A one-dimensional cluster ABC with contact forces

The real line holds one particle A of mass 1, one particle B of mass 4 and a fixed centre C. H = Σpᵢ²/2mᵢ + Σgᵢⱼδ(xᵢ − xⱼ) over three pairs (ħ = 1), where g(AB) = −3, g(AC) = −4 and g(BC) = −1. Is ABC stable, and where is the bottom E of its spectrum?

Decimal bounds, including those on the margin of stability, are rounded outwards (lower ones down, upper ones up). Percentages come from the printed bounds.

A pair of reduced mass μ has the cusp exp(−κ|x|), with κ = −μg: κ(AB) = 3 × 4/5 = 12/5, κ(AC) = 4 × 1 = 4 and κ(BC) = 1 × 4 = 4. So AB is bound at −½ × 12/5 × 3 = −18/5, AC is bound at −½ × 4 × 4 = −8 and BC is bound at −½ × 4 × 1 = −2.

Share each particle's kinetic energy equally among its attractive pairs (two for A, two for B), which then have reduced masses μ(AB) = 8/5, μ(AC) = 2 and μ(BC) = 8. That gives E ≥ −Σμg²/2 = −136/5 = −27.2000.

Barta: E is at least the least Hψ/ψ of any positive ψ. The product ψ of the three cusps cancels every δ, and decays in each gap at the rate a = Σκ of the pairs spanning it. With vᵢ = −∂ᵢ ln ψ/mᵢ, the three orderings up to reflection have
ordering | a | v | Hψ/ψ = −Σ½mv² | probability
ABC | 32/5, 8 | −32/5, −2/5, 0 | −512/25 − 8/25 = −104/5 | 4/13
ACB | 32/5, 32/5 | −32/5, 0, 8/5 | −512/25 − 128/25 = −128/5 | 5/13
BAC | 32/5, 8 | −8/5, −8/5, 0 | −128/25 − 32/25 = −32/5 | 4/13
The least value, in ACB, proves E ≥ −128/5 = −25.6000. The probabilities go as 1/Πa, and averaging gives E ≤ −1184/65 ≤ −18.2153.

The v need not be a gradient. Squaring ∂ᵢ + mᵢvᵢ proves E ≥ −max Σ½mv² whenever the separation speeds of two neighbours, before and after their exchange, add up to at least −2g: 6 for AB, 8 for AC and 2 for BC. The centre C keeps v = 0. The optimum rounds to this, with v reversed and negated in mirror images.
ordering | v | Σ½mv²
ABC | −6.17, −0.51, 0 | 19.55465
ACB | −5.49, 0, 1.49 | 19.51025
BAC | −2.85, −2.51, 0 | 19.39505
In ACB, for instance, AC has 5.49 + 2.51 = 8 with CAB and CB has 1.49 + 0.51 = 2 with ABC. Hence E ≥ −19.55465.

For an upper bound, let the rate in a gap depend freely on the two groups that it separates: a = 5.9 for A–BC, 7.5 for B–AC and 9.6 for C–AB.
ordering | probability | v | Σ½mv² | contacts Σga
ABC | 0.3261 | −5.9, −0.925, 0 | 19.12 | −17.7 − 9.6 = −27.3
ACB | 0.4174 | −5.9, 0, 1.875 | 24.44 | −23.6 − 7.5 = −31.1
BAC | 0.2565 | −1.875, −2.1, 0 | 9.236 | −22.5 − 38.4 = −60.9
The unrounded entries give E ≤ −18.7028, and sums of 3, 8 and 24 such functions give −18.8167, −18.9129 and −18.9383 (0.71 s).

Against E ≤ −18.9383, relative gaps are 44% for shared kinetic energy, 35% for Barta and 3.0% for the unrounded v, whose bound is −19.5042 (9 ms). Uncertified, the optimum's multipliers (and the trial state) give probability 0.471 (0.441) to ACB, 0.344 (0.322) to ABC and 0.185 (0.237) to BAC, while ⟨δ⟩ is 4.24 (3.96) for AB, 5.17 (4.97) for AC and 5.63 (6.10) for BC.

Thresholds are −8 for B + AC, −18/5 for C + AB and −2 for A + BC. So ABC is stable, by at least 10.9383 and at most 11.5042, against B + AC.